Handy–Bessis bounds for the asymmetric double well 0.25x⁶ + 2x³ + x² − 2x

A particle on the whole line has H = ½p² + V, with V = 0.25x⁶ + 2x³ + x² − 2x and ħ = m = 1. V has a local minimum of −0.515 at x ≈ 0.431; a local minimum of 1.10 at x ≈ −1.30; a local maximum of 1.29 at x ≈ −0.857. Bound the lowest level, E₀.

Bounds, including derived ones, are rounded outwards (lower ones down, upper ones up). Widths come from the printed numbers.

The lowest state has no node, so μₜ = ∫xᵗψ dx are the moments of a positive measure. For a test function h, (H − E)h = R with
  R = −0.5h″ + (0.25x⁶ + 2x³ + x² − 2x − E)h.
At E = E₀, ∫Rψ dx = 0. Taking h = xᵗ gives
  0.25μₜ₊₆ + 2μₜ₊₃ + μₜ₊₂ − 2μₜ₊₁ − Eμₜ − 0.5t(t − 1)μₜ₋₂ = 0
With μ₀ = 1, in terms of E, μ₁, μ₂, μ₃, μ₄ and μ₅,
  μ₆ = 4E + 8μ₁ − 4μ₂ − 8μ₃
  μ₇ = 4Eμ₁ + 8μ₂ − 4μ₃ − 8μ₄
  μ₈ = 4 + 4Eμ₂ + 8μ₃ − 4μ₄ − 8μ₅
  μ₉ = −32E − 52μ₁ + 32μ₂ + 64μ₃ + 4Eμ₃ + 8μ₄ − 4μ₅

Their Hankel matrix must be positive. For instance,
  μ₄μ₆ − μ₅² = 4Eμ₄ + 8μ₁μ₄ − 4μ₂μ₄ − 8μ₃μ₄ − μ₅² ≥ 0
Where that fails, some h has R > 0, which the integral above forbids at E₀. At E = 0.2,
  h = x⁶ + 6x⁵ + 5x⁴ − 30x³ − 40x² + 30x + 88
  h″ = 30x⁴ + 120x³ + 60x² − 180x − 80
  R = 0.25x¹² + 1.5x¹¹ + 1.25x¹⁰ − 5.5x⁹ + 3x⁸ + 21.5x⁷ − 45.2x⁶ − 121.2x⁵ + 64x⁴ + 232x³ + 6x² − 92x + 22.4
R is positive, with minimum 1.1 at x ≈ −1.29. As h > 0 too, the local energy E + R/h exceeds E, and E₀ > 0.2 (Barta).
At E = 1,
  h = x⁸ + 4x⁷ − 2x⁶ − 26x⁵ − 17x⁴ + 60x³ + 80x² − 44x − 90
  h″ = 56x⁶ + 168x⁵ − 60x⁴ − 520x³ − 204x² + 360x + 160
  R = 0.25x¹⁴ + x¹³ − 0.5x¹² − 4.5x¹¹ + 4.75x¹⁰ + 13x⁹ − 43x⁸ − 71x⁷ + 106.5x⁶ + 196x⁵ − 81x⁴ − 184x³ + 20x² + 44x + 10
R is positive, with minimum 2.4 at x ≈ 0.828. Here h changes sign at x ≈ −1.52 and 1.32. Kept only where h < 0, so that hR < 0, the test function is a trial state of energy below E, so E₀ < 1.
The table has the best bounds found as more moments are used, each with an exactly checked h. Diagonalization guides the search for E. The interval's width is relative to the first excitation energy, E₁ − E₀ ≈ 1.64.

moments up to | matrix size | E₀ | width | seconds
x⁶ | 4 | ≥ −0.52 | — | 0.02
x⁸ | 5 | ≥ −0.52 | — | 0.03
x¹⁰ | 6 | ≥ −0.05 | — | 0.03
x¹² | 7 | [0.34, 1.56] | 0.74 | 0.05
x¹⁴ | 8 | [0.45, 0.89] | 0.27 | 0.05
x¹⁶ | 9 | [0.665, 0.86] | 0.12 | 0.06
x²⁰ | 11 | [0.699, 0.721] | 0.013 | 0.09
x²⁴ | 13 | [0.70619, 0.7072] | 6.2×10⁻⁴ | 0.1
x²⁸ | 15 | [0.70659, 0.70672] | 7.9×10⁻⁵ | 0.2
x³² | 17 | [0.706653, 0.706675] | 1.3×10⁻⁵ | 0.2
x⁴⁰ | 21 | [0.70666201, 0.70666236] | 2.1×10⁻⁷ | 0.5

Any positive factor may multiply both the measure and the test function, which changes the recursion. With moments up to x²⁰, and factors scaled to the diagonalized state's size:

factor | E₀ | width
exp(−0.4x²) | [0.7058, 0.7073] | 9.1×10⁻⁴
exp(−x²) | [0.70620, 0.7075] | 7.9×10⁻⁴
exp(−2x²) | [0.7056, 0.7075] | 0.0012
exp(−0.2x⁴) | ≤ 0.95 | —
exp(−0.5x⁴) | ≤ 0.715 | —
exp(−1.4x⁴) | ≤ 0.77 | —

With the factor exp(−x²),
  R = −0.5h″ + 2xh′ + (0.25x⁶ + 2x³ − x² − 2x + 1 − E)h
  0.25μₜ₊₆ + 2μₜ₊₃ − μₜ₊₂ − 2μₜ₊₁ + [(2t + 1) − E]μₜ − 0.5t(t − 1)μₜ₋₂ = 0
At E = 0.695,
  h = x⁸ + 7x⁷ + 10x⁶ − 34x⁵ − 50x⁴ − 110x³ + 122x² + 206x + 401
  h′ = 8x⁷ + 49x⁶ + 60x⁵ − 170x⁴ − 200x³ − 330x² + 244x + 206
  h″ = 56x⁶ + 294x⁵ + 300x⁴ − 680x³ − 600x² − 660x + 244
  R = 0.25x¹⁴ + 1.75x¹³ + 2.5x¹² − 6.5x¹¹ + 0.5x¹⁰ − 16.5x⁹ − 45.195x⁸ + 65.635x⁷ + 93.3x⁶ − 43.37x⁵ − 55.25x⁴ − 1.55x³ + 12.21x² + 2.83x + 0.305
R is positive, with minimum 0.13 at x ≈ −0.129. Also h > 0, so E₀ > 0.695.
At E = 0.72,
  h = x⁸ − 3x⁷ − 5x⁶ + 11x⁵ + 21x⁴ + 37x³ − 39.3x² − 71.8x − 137.3
  h′ = 8x⁷ − 21x⁶ − 30x⁵ + 55x⁴ + 84x³ + 111x² − 78.6x − 71.8
  h″ = 56x⁶ − 126x⁵ − 150x⁴ + 220x³ + 252x² + 222x − 78.6
  R = 0.25x¹⁴ − 0.75x¹³ − 1.25x¹² + 4.75x¹¹ − 1.75x¹⁰ + 0.25x⁹ + 39.455x⁸ − 19.79x⁷ − 92.725x⁶ + 18.48x⁵ + 70.58x⁴ − 1.84x³ − 13.304x² − 0.104x + 0.856
R is positive, with minimum 0.091 at x ≈ 0.341. Here h changes sign at x ≈ −2.14 and 1.78, so E₀ < 0.72.

moments up to | E₀ with this factor | width | seconds
x⁶ | ≥ −2.38 | — | 0.02
x⁸ | [0.24, 1.59] | 0.82 | 0.04
x¹⁰ | [0.54, 0.77] | 0.14 | 0.04
x¹² | [0.665, 0.77] | 0.064 | 0.05
x¹⁴ | [0.698, 0.717] | 0.012 | 0.05
x¹⁶ | [0.699, 0.7108] | 0.0072 | 0.06
x²⁰ | [0.70620, 0.7075] | 7.9×10⁻⁴ | 0.1
x²⁴ | [0.70657, 0.70673] | 9.8×10⁻⁵ | 0.1
x²⁸ | [0.706653, 0.706672] | 1.2×10⁻⁵ | 0.2
x³² | [0.7066613, 0.7066638] | 1.5×10⁻⁶ | 0.3
x⁴⁰ | [0.70666224, 0.70666230] | 3.7×10⁻⁸ | 0.5

Perturbation theory about the oscillator 2x², whose lowest state is exp(−x²), multiplies that state by 1 + h₁ + h₂ + …, with
  h₁ = (384x + 147x² − 256x³ − 30x⁴ − 16x⁶)/768
  h₂ = (2096640x + 4447485x² + 2714880x³ − 3664185x⁴ − 2279424x⁵ + 2085860x⁶ + 476160x⁷ − 37380x⁸ + 286720x⁹ + 49728x¹⁰ + 8960x¹²)/41287680
Its partial sums, of the terms as rounded, compare with the best bounds on E₀ as follows.

order | energy term | sum | (sum − nearer bound)/(E₁ − E₀)
0 and 1 | 207/256 ≈ 0.80859 | 0.80859 | 0.062
2 | ≈ −0.10772 | 0.70087 | −0.0035
3 | ≈ 0.03606 | 0.73693 | 0.018
4 | ≈ −0.16431 | 0.57262 | −0.082
5 | ≈ 0.88584 | 1.45846 | 0.46
6 | ≈ −6.32170 | −4.86324 | −3.4

Let E* be the lowest level for V = 0.25x⁶ + 2x³ + x² − x. With test functions exp(−x²) h,
  R = −0.5h″ + 2xh′ + (0.25x⁶ + 2x³ − x² − x + 1 − E)h
  0.25μₜ₊₆ + 2μₜ₊₃ − μₜ₊₂ − μₜ₊₁ + [(2t + 1) − E]μₜ − 0.5t(t − 1)μₜ₋₂ = 0
  μ₆ = −4 + 4E + 4μ₁ + 4μ₂ − 8μ₃
  μ₇ = −12μ₁ + 4Eμ₁ + 4μ₂ + 4μ₃ − 8μ₄
  μ₈ = 4 − 20μ₂ + 4Eμ₂ + 4μ₃ + 4μ₄ − 8μ₅
At E = 0.2,
  h = x⁴ − x³ + x² + 2
  h′ = 4x³ − 3x² + 2x
  h″ = 12x² − 6x + 2
  R = 0.25x¹⁰ − 0.25x⁹ + 0.25x⁸ + 2x⁷ − 2.5x⁶ + 2x⁵ + 8.8x⁴ − 3.8x³ − 3.2x² + x + 0.6
R is positive, with minimum 0.12 at x ≈ −0.396. Also h > 0, so E* > 0.2.
At E = 1,
  h = x⁴ + 2x³ − 0.4x² − 6
  h′ = 4x³ + 6x² − 0.8x
  h″ = 12x² + 12x − 0.8
  R = 0.25x¹⁰ + 0.5x⁹ − 0.1x⁸ + 2x⁷ + 1.5x⁶ − 3.8x⁵ + 6.4x⁴ + 0.4x³ − 1.6x² + 0.4
R is positive, with minimum 0.30 at x ≈ 0.366. Here h changes sign at x ≈ −2.53 and 1.27, so E* < 1.
Moments up to x⁴⁰ put E* in [0.62498824, 0.62498875], and E* − E₀ in [−0.08167406, −0.08167349].